Adding strictly correlated electrons to 8 sites of a square lattice

A finite lattice model has any number of electrons, at most one per site. The sites are A (2,0), B (3,0), C (1,1), D (2,1), E (0,2), F (1,2), G (2,2), H (1,3):

      A B
    C D
  E F G
    H

The Coulomb pair energy 60/r is rounded to w = 60, 42, 30, 27, 21, 19, 17 at squared distances r² = 1, 2, 4, 5, 8, 10, 13. For 0 ≤ x ≤ 1 the mean occupations are ρ = A x, B 0.4, C 0.6, D 0.4, E x, F 0.4, G 0.6, H x. A plan is a mixture of configurations (lists of occupied sites) with these means, and V(x) is the least mean repulsion of any plan.

The pair energies are
   B  C  D  E  F  G  H
A 60 42 60 21 27 30 19
B    27 42 17 21 27 17
C       60 42 60 42 30
D          27 42 60 27
E             60 30 42
F                60 60
G                   42

Lower bounds. For a potential u on the sites, let c be the least of repulsion minus summed u over the 256 configurations. Averaging over a plan gives V(x) ≥ c + Σ u_i ρ_i(x), a line of slope u_A + u_E + u_H. Each u below is optimal at the stated x, and a configuration that attains c is in brackets.
1. At x = 0, u = (72, 54, 105, 93, 72, 107, 95, 72) has c = 114 − 272 = −158 (ACG) and Σuρ = 221.6 + 216x, so V ≥ 63.6 + 216x.
2. At x = 1, u = (181, 148, 183, 195, 158, 204, 171, 156) has c = 488 − 997 = −509 (ABCEGH) and Σuρ = 431.2 + 495x, so V ≥ −77.8 + 495x.
3. Lines 1 and 2 cross at x ≈ 0.51, where u = (102, 80, 143, 135, 122, 164, 132, 120) has c = 207 − 499 = −292 (ACEG) and Σuρ = 316.6 + 344x, so V ≥ 24.6 + 344x.
4. Lines 1 and 3 cross at x ≈ 0.30, where u = (96, 76, 124, 122, 100, 136, 114, 100) has c = 205 − 434 = −229 (ACGH) and Σuρ = 276.4 + 296x, so V ≥ 47.4 + 296x.
5. Lines 2 and 3 cross at x ≈ 0.68, where u = (159, 131, 166, 169, 135, 181, 154, 133) has c = 338 − 745 = −407 (ABCEG) and Σuρ = 384.4 + 427x, so V ≥ −22.6 + 427x.
6. Lines 1 and 4 cross at x ≈ 0.20, where u = (86, 71, 119, 116, 89, 125, 113, 89) has c = 81 − 288 = −207 (AEG) and Σuρ = 264 + 264x, so V ≥ 57 + 264x.
7. Lines 3 and 4 cross at x ≈ 0.48, where u = (101, 80, 125, 123, 104, 140, 114, 103) has c = 205 − 443 = −238 (ACGH) and Σuρ = 280.6 + 308x, so V ≥ 42.6 + 308x.
8. Lines 3 and 5 cross at x ≈ 0.57, where u = (117, 93, 156, 149, 135, 177, 144, 133) has c = 340 − 685 = −345 (ACEGH) and Σuρ = 347.6 + 385x, so V ≥ 2.6 + 385x.
9. Lines 2 and 5 cross at x ≈ 0.81, where u = (173, 140, 175, 187, 150, 196, 163, 148) has c = 317 − 786 = −469 (ABCEH) and Σuρ = 412 + 471x, so V ≥ −57 + 471x.
10. Lines 1 and 6 cross at x ≈ 0.14, where u = (78, 63, 111, 108, 81, 117, 105, 81) has c = 81 − 264 = −183 (AEG) and Σuρ = 244.8 + 240x, so V ≥ 61.8 + 240x.
11. Lines 3 and 8 cross at x ≈ 0.54, where u = (113, 91, 154, 146, 133, 175, 143, 131) has c = 207 − 543 = −336 (ACEG) and Σuρ = 343 + 377x, so V ≥ 7 + 377x.
12. Lines 5 and 9 cross at x ≈ 0.78, where u = (163, 135, 170, 177, 139, 185, 158, 137) has c = 338 − 765 = −427 (ABCEG) and Σuρ = 395.6 + 439x, so V ≥ −31.4 + 439x.
13. Lines 1 and 10 cross at x ≈ 0.08, where u = (78, 60, 111, 105, 78, 114, 102, 78) has c = 114 − 291 = −177 (ACG) and Σuρ = 239.4 + 234x, so V ≥ 62.4 + 234x.

Upper bounds. At both ends, and wherever the highest line changes, a plan attains it:
x = 0: 0.4 BCG + 0.4 DF + 0.2 CG costs 0.4·96 + 0.4·42 + 0.2·42 = 63.6.
Lines 1 and 13, x = 1.2/18 = 1/15: 0.4 BCG + 0.4 DF + 1/15 ACG + 1/15 CEG + 1/15 CGH costs 0.4·96 + 0.4·42 + (1/15)·114 + (1/15)·114 + (1/15)·114 = 78.
Lines 13 and 10, x = 0.6/6 = 0.1: 0.4 BCG + 0.3 DF + 0.1 AFG + 0.1 CDH + 0.1 CEG costs 0.4·96 + 0.3·42 + 0.1·117 + 0.1·117 + 0.1·114 = 85.8.
Lines 10 and 6, x = 4.8/24 = 0.2: 0.2 AFG + 0.2 BCG + 0.2 BDF + 0.2 CDH + 0.2 CEG costs 0.2·117 + 0.2·96 + 0.2·105 + 0.2·117 + 0.2·114 = 109.8.
Lines 6 and 4, x = 9.6/32 = 0.3: 0.3 AFG + 0.3 BCEG + 0.3 CDH + 0.1 BDF costs 0.3·117 + 0.3·185 + 0.3·117 + 0.1·105 = 136.2.
Lines 4 and 7, x = 4.8/12 = 0.4: 0.4 ACGH + 0.2 BCEG + 0.2 BDF + 0.2 DEF costs 0.4·205 + 0.2·185 + 0.2·105 + 0.2·129 = 165.8.
Lines 7 and 3, x = 18/36 = 0.5: 0.5 ACGH + 0.3 BDEF + 0.1 BCEG + 0.1 DEF costs 0.5·205 + 0.3·209 + 0.1·185 + 0.1·129 = 196.6.
Lines 3 and 11, x = 17.6/33 = 8/15: 7/15 ACGH + 1/3 BDEF + 1/15 AEFG + 1/15 BCEG + 1/15 CDEH costs (7/15)·205 + (1/3)·209 + (1/15)·228 + (1/15)·185 + (1/15)·228 = 3121/15.
Lines 11 and 8, x = 4.4/8 = 0.55: 0.45 ACGH + 0.35 BDEF + 0.05 ACEG + 0.05 AEFG + 0.05 BCEGH + 0.05 CDEH costs 0.45·205 + 0.35·209 + 0.05·207 + 0.05·228 + 0.05·316 + 0.05·228 = 214.35.
Lines 8 and 5, x = 25.2/42 = 0.6: 0.4 ACGH + 0.4 BDEF + 0.2 ACEGH costs 0.4·205 + 0.4·209 + 0.2·340 = 233.6.
Lines 5 and 12, x = 8.8/12 = 11/15: 7/15 ACEGH + 4/15 BDEF + 2/15 ABCGH + 2/15 ADFH costs (7/15)·340 + (4/15)·209 + (2/15)·336 + (2/15)·235 = 4358/15.
Lines 12 and 9, x = 25.6/32 = 0.8: 0.4 ACEGH + 0.2 ABEFG + 0.2 ADFH + 0.2 BCDEH costs 0.4·340 + 0.2·353 + 0.2·235 + 0.2·331 = 319.8.
Lines 9 and 2, x = 20.8/24 = 13/15: 7/15 ACEGH + 2/15 ABDFH + 2/15 ABEFG + 2/15 ADEFH + 2/15 BCDEH costs (7/15)·340 + (2/15)·375 + (2/15)·353 + (2/15)·385 + (2/15)·331 = 351.2.
x = 1: 0.4 ABCEGH + 0.4 ADEFH + 0.2 ACEGH costs 0.4·488 + 0.4·385 + 0.2·340 = 417.2.
Mixing neighbouring plans attains it in between, so V is exact throughout. Its greatest sag below its end-to-end chord is 44.12, and relative to that the largest gap was 59% with 2 lines, 21% with 3 or 4, 7.1% with 5, 3.4% with 6 to 9, 1.3% with 10 or 11 and 0.34% with 12.

At a kink two potentials are optimal, so their difference stops a combination of counts n from fluctuating:
x | slope | in every optimal plan
1/15 | 216 → 234 | 12n(D) + 7n(FG) + 6n(ABCEH) = 19
0.1 | 234 → 240 | n(BDEFGH) = 2
0.2 | 240 → 264 | n(ABCDEFGH) = 3
0.3 | 264 → 296 | 11n(EFH) + 10n(A) + 6n(D) + 5n(BC) + n(G) = 22, and also n(EFH) = 1
0.4 | 296 → 308 | 5n(A) + 4n(BEF) + 3n(H) + n(CD) = 9, and also n(ABEFH) = 2
0.5 | 308 → 344 | 24n(F) + 18n(CEG) + 17n(H) + 12n(D) + n(A) = 54, and also n(ACDE) = 2
8/15 | 344 → 377 | n(ABCDEFGH) = 4
0.55 | 377 → 385 | 4n(A) + 3n(D) + 2n(BCEFH) + n(G) = 9
0.6 | 385 → 427 | 21n(A) + 19n(B) + 10n(D) + 5n(CG) + 2n(F) = 31, and also n(AB) = 1
11/15 | 427 → 439 | 2n(D) + n(ABCEFGH) = 5
0.8 | 439 → 471 | 11n(EFH) + 10n(AD) + 5n(BCG) = 42, and also n(EFH) = 2
13/15 | 471 → 495 | n(ABCDEFGH) = 5
For any bias b between 385 and 427, V(x) − bx is least at x = 0.6. Of the slope's overall rise of 279, the kinks where the total number is sharp carry 24 at x = 0.2 (three electrons), 33 at x = 8/15 (four electrons) and 24 at x = 13/15 (five electrons).